Gap of a valence-bond solid of spins 3/2, 1 and 2

An infinite chain repeats the sites A, B, C, D, E, F, of spins 3/2, 1, 1, 1, 3/2, 2. H = Σhᵢ has P(5/2) on AB, P(2) on BC, P(2) on CD, P(5/2) on DE, P(5/2) + (1/2)P(7/2) on EF and P(5/2) + (1/2)P(7/2) on FA, where P(J) projects two neighbours on total spin J. Bound the bulk gap Δ.

All bounds are rounded outwards (lower ones down, upper ones up). The percentage width comes from the printed bounds, as does the percentage after “at least”, which is rounded down.

The ground state Ω has n = 1, 1, 1, 1, 2, 2 spin-½ singlets on AB, BC, CD, DE, EF, FA, which caps J at 3/2, 1, 1, 3/2, 3/2, 3/2, and is unique by the AKLT argument. With x = Sᵢ·Sᵢ₊₁:
AB, DE: J = 1/2, 3/2, 5/2 has x = −5/2, −1, 3/2, so h = (2x + 5)(x + 1)/20
BC, CD: J = 0, 1, 2 has x = −2, −1, 1, so h = (x + 2)(x + 1)/6
EF, FA: J = 1/2, 3/2, 5/2, 7/2 has x = −9/2, −3, −1/2, 3, so h = −(2x + 9)(x + 3)(16x − 55)/1260

Upper bounds. The single mode ΣuᵢSᵢᶻΩ is orthogonal to Ω. Sᵢᶻ raises a bond's total spin J by at most 1, so the bond costs K|uᵢ − uᵢ₊₁|², with K the product of the top J's probability, the mean squared matrix element and the first penalty. Correlations are ⟨SᵢᶻSⱼᶻ⟩ = (Sᵢ+1)(Sⱼ+1)/3 times −n/(n+2) for each bond between.
bond | J: probability | squared element | K | −n/(n+2)
AB | 1/2: 4/9, 3/2: 5/9 | 3/2 → 5/2: 3/10 | 1/6 | −1/3
BC | 0: 1/3, 1: 2/3 | 1 → 2: 5/18 | 5/27 | −1/3
CD | 0: 1/3, 1: 2/3 | 1 → 2: 5/18 | 5/27 | −1/3
DE | 1/2: 4/9, 3/2: 5/9 | 3/2 → 5/2: 3/10 | 1/6 | −1/3
EF | 1/2: 1/2, 3/2: 1/2 | 3/2 → 5/2: 7/10 | 7/20 | −1/2
FA | 1/2: 1/2, 3/2: 1/2 | 3/2 → 5/2: 7/10 | 7/20 | −1/2
For uᵢ = (−1)ⁱ a cell has energy 758/135 and squared norm 6752/323, so Δ ≤ 0.269. Multiplying uᵢ by 2, 2, 1, 2, 2, 2 on A, B, C, D, E, F changes these to 298/15 and 1278/17, so Δ ≤ 0.265. Optimizing a plane wave that alters Ω's matrix-product tensors on 1, 2, 3, 4 sites (19, 63, 196, 612 parameters, 2 s) gives Δ ≤ 0.264, 0.2338, 0.2315, 0.23117 at a phase per cell of 0. On 3 sites, waves with Sᶻ = 0, 1, 2 give 0.2315, 0.2315, 0.489.

On three sites the penalized spins of the two bonds overlap by 6j symbols. The lowest sectors of h₁ + h₂ with several states in which both bonds can be penalized:
sites | total spin | bond spins | overlaps | least nonzero level
ABC | 3/2 | 5/2 × 2 | [[√5/10]] | 20E² − 40E + 19 = 0, E = (10 − √5)/10
ABC | 5/2 | 5/2 × 2 | [[√30/10]] | 10E² − 20E + 7 = 0, E = (10 − √30)/10
BCD | 1 | 2 × 2 | [[1/6]] | 5/6
BCD | 2 | 2 × 2 | [[1/2]] | 1/2
DEF | 3/2 | 5/2 × 5/2 | [[3/10]] | 7/10
DEF | 5/2 | 5/2 × 5/2,7/2 | [[6√14/35,1/√35]] | 350E³ − 875E² + 551E − 98 = 0, E = 0.3181
DEF | 7/2 | 5/2 × 5/2,7/2 | [[3√105/35,2√70/35]] | 70E² − 175E + 78 = 0, E = 0.5805
EFA | 1 | 5/2 × 5/2 | [[3/10]] | 7/10
EFA | 2 | 5/2,7/2 × 5/2,7/2 | [[47/70,4√3/35], [4√3/35,1/35]] | (350E² − 285E + 49)(350E² − 765E + 294) = 0, E = (57 − √505)/140
EFA | 3 | 5/2,7/2 × 5/2,7/2 | [[23/35,6√10/35], [6√10/35,1/7]] | (35E − 27)(35E² − 78E + 28) = 0, E = (39 − √541)/35
CDE has the same least levels as ABC.
FAB has the same least levels as DEF.
Over all sectors, listed or not, the nonzero levels are at least 0.4522 on ABC and CDE; 1/2 on BCD; 0.3181 on DEF and FAB; 0.2466 on EFA. As H² ≥ Σ(hᵢ + hᵢ₊₁)² − Σhᵢ², and h² is at most its largest weight times h, H² ≥ γH holds with γ, set by EF, equal to 0.3181 + 0.2466 − 1, which is not positive.

Lower bounds. Let εₘ be the least nonzero level of m consecutive terms with open ends. Terms more than 1 apart commute, so their products are ≥ 0, and ‖h‖ ≤ 1. Squaring the block and adding its translates, as Knabe did, then gives Δ ≥ (mεₘ − 1)/(m − 1). Gosset and Mozgunov's weights j(m + 1 − j) on the terms give (28/27)(ε₆ − 3/28) at m = 6. More flexibly, a semidefinite program makes Σᵢⱼhᵢhⱼ/(m − |i − j|) − γΣhᵢ/m + Y⊗1 − 1⊗Y ≥ 0 on the block, where Y acts on the excited states of m − 1 terms, within each total spin. Over all translates Y cancels and only distant products are missing, so H² ≥ γH and Δ ≥ γ.
m | largest matrix | εₘ ≥ | its total spin and sites | Knabe | Gosset–Mozgunov | unknowns in Y | γ | seconds
2 | 4 | 0.2466 | 2, EFA | none | none | 8 | fails (≈ −0.24) | 0.05
3 | 10 | 0.2476 | 1, DEFA | none | none | 74 | 0.172 | 0.2
4 | 27 | 0.2347 | 2, DEFAB | none | 0.0413 | 640 | 0.2256 | 0.6
5 | 73 | 0.2403 | 1, CDEFAB | 0.0503 | 0.106 | 5657 | 0.23024 | 37
6 | 284 | 0.2386 | 2, BCDEFAB | 0.0863 | 0.136 | – | not run | 0.7

What mattered at m = 4. Each version of that inequality is limited by a worst block state (uncertified), whose products at distance 0, 1, … add up to about the best γ, in units of its energy. With Y = 0 it has 14, 36, 36, 14% of its energy on successive terms, whereas Y forces equal shares, on average over where the block starts.
version | % of its energy in the leading parts of h | products by distance | γ
Y = 0 | EF(5/2): 34, FA(5/2): 34, AB(5/2): 14, DE(5/2): 14, the rest: 4 | 0.9829, −1.0656, 0.1183, 0.0028 | 0.0383
no products beyond distance 1 | EF(5/2): 28, FA(5/2): 28, AB(5/2): 15, DE(5/2): 15, the rest: 14 | 0.9848, −0.9748 | 0.00998
full | EF(5/2): 30, FA(5/2): 30, AB(5/2): 14, DE(5/2): 14, the rest: 12 | 0.994, −0.868, 0.096, 0.004 | 0.2256

So 0.23024 ≤ Δ ≤ 0.23117, a width of 0.40% of the upper bound. The bound from the best explicit u above is too high by at least 14%.